Delsarte–Yudin bounds for 10 particles on the sphere S³ with the double-Gaussian potential exp(−1.5r²) − 0.5 exp(−4.5r²)

N = 10 classical particles lie on the unit sphere in ℝ⁴, and r is the chord between two. The energy E sums exp(−1.5r²) − 0.5 exp(−4.5r²) over all 45 pairs, and E₀ is its minimum. Particles may coincide.

Bounds are rounded outwards (lower ones down, upper ones up). Gaps and the slack on the trial come from the printed bounds.

Write exp(−1.5r²) − 0.5 exp(−4.5r²) as f(t), with t = x·y = 1 − r²/2. The zonal polynomials of S³ are P₁ = t, P₂ = (4t² − 1)/3, P₃ = 2t³ − t, P₄ = (16t⁴ − 12t² + 1)/5, P₅ = (16t⁵ − 16t³ + 3t)/3, … By the addition theorem, each structure factor S_k = 1 + (1/5) Σ_pairs P_k(t) is a sum of squares. For h = Σ c_k P_k,
E = 50 c₀ − 5 h(1) + Σ_pairs (f − h) + 5 Σ_(k≥1) c_k S_k,
so E₀ ≥ 50 c₀ − 5 h(1) if h ≤ f and c₁, c₂, … ≥ 0. Numerically f = 0.117 + 0.251 P₁ + 0.207 P₂ + 0.0779 P₃ − 0.0140 P₄ − 0.0446 P₅ − 0.0405 P₆ + … The negative P₄ term rules out h = f.

Linear programs find h, and interval arithmetic proves h ≤ f. The dual optimum (uncertified) gives a particle w partners at each contact point t, and its first negative S_k shows the least degree worth trying next.
degree | t (w) with w ≥ 0.01 | f(t) | lower bound | next S_k ≤ −0.002 (k ≤ 20) | seconds
1 | −0.111 (9) | 0.036 | 1.604 | S₂ = −1.9 | 0.04
2 | −1 (1.5), 0.063 (7.5) | 0.002, 0.06 | 2.275 | S₃ = −0.94 | 0.07
3 | −0.79 (2.2), 0.098 (6.7), 1 (0.07) | 0.005, 0.067, 0.5 | 2.4719 | S₆ = −0.19 | 0.05
6 | −1 (0.13), −0.767 (2.1), 0.1 (6.7), 1 (0.07) | 0.002, 0.005, 0.067, 0.5 | 2.4737 | – | 0.06

The best of 300 descents has, numerically, the same distances around every particle. Its pairs lie at t = −0.809 (×10), 0 (×25), 0.309 (×10), where f = 0.004396, 0.04973, 0.1248 (at the unrounded t). Its S_k start 0, 0, 0, 2.0, 1.7, 0. Its verified energy gives 2.4737 ≤ E₀ ≤ 2.5353. Relative to the upper bound, the gap is 37% at degree 1, 10% at 2, 2.5% at 3 and 2.4% at 6.

A short certificate is exactly
h = 0.09939 + 0.2035 P₁ + 0.1506 P₂ + 0.0465 P₃,
with h ≤ f proved on 10 subintervals. It has h(1) = 0.49999 against f(1) = 0.5, so E₀ ≥ 2.4695. Its slack on the trial is 0.0658. From unrounded values, the S_k supply under 0.1% of that. The table shares out the rest, assigning the trial's pairs to the nearest local minimum of f − h.
t | P₁, P₂, P₃ | f | h | pairs | share of slack
−0.791 | −0.791, 0.501, −0.199 | 0.00464 | 0.00461 | 10 | 0.6%
0.098 | 0.098, −0.321, −0.096 | 0.06665 | 0.06659 | 35 | 99.4%
1 | 1, 1, 1 | 0.50000 | 0.49999 | 0 | 0%

The same h gives E₀ ≥ 0.049695N² − 0.249995N for every N.
N | lower | upper
8 | 1.1805 | 1.2034
9 | 1.7753 | 1.8445
10 | 2.4695 | 2.5353
11 | 3.263 | 3.373
12 | 4.156 | 4.267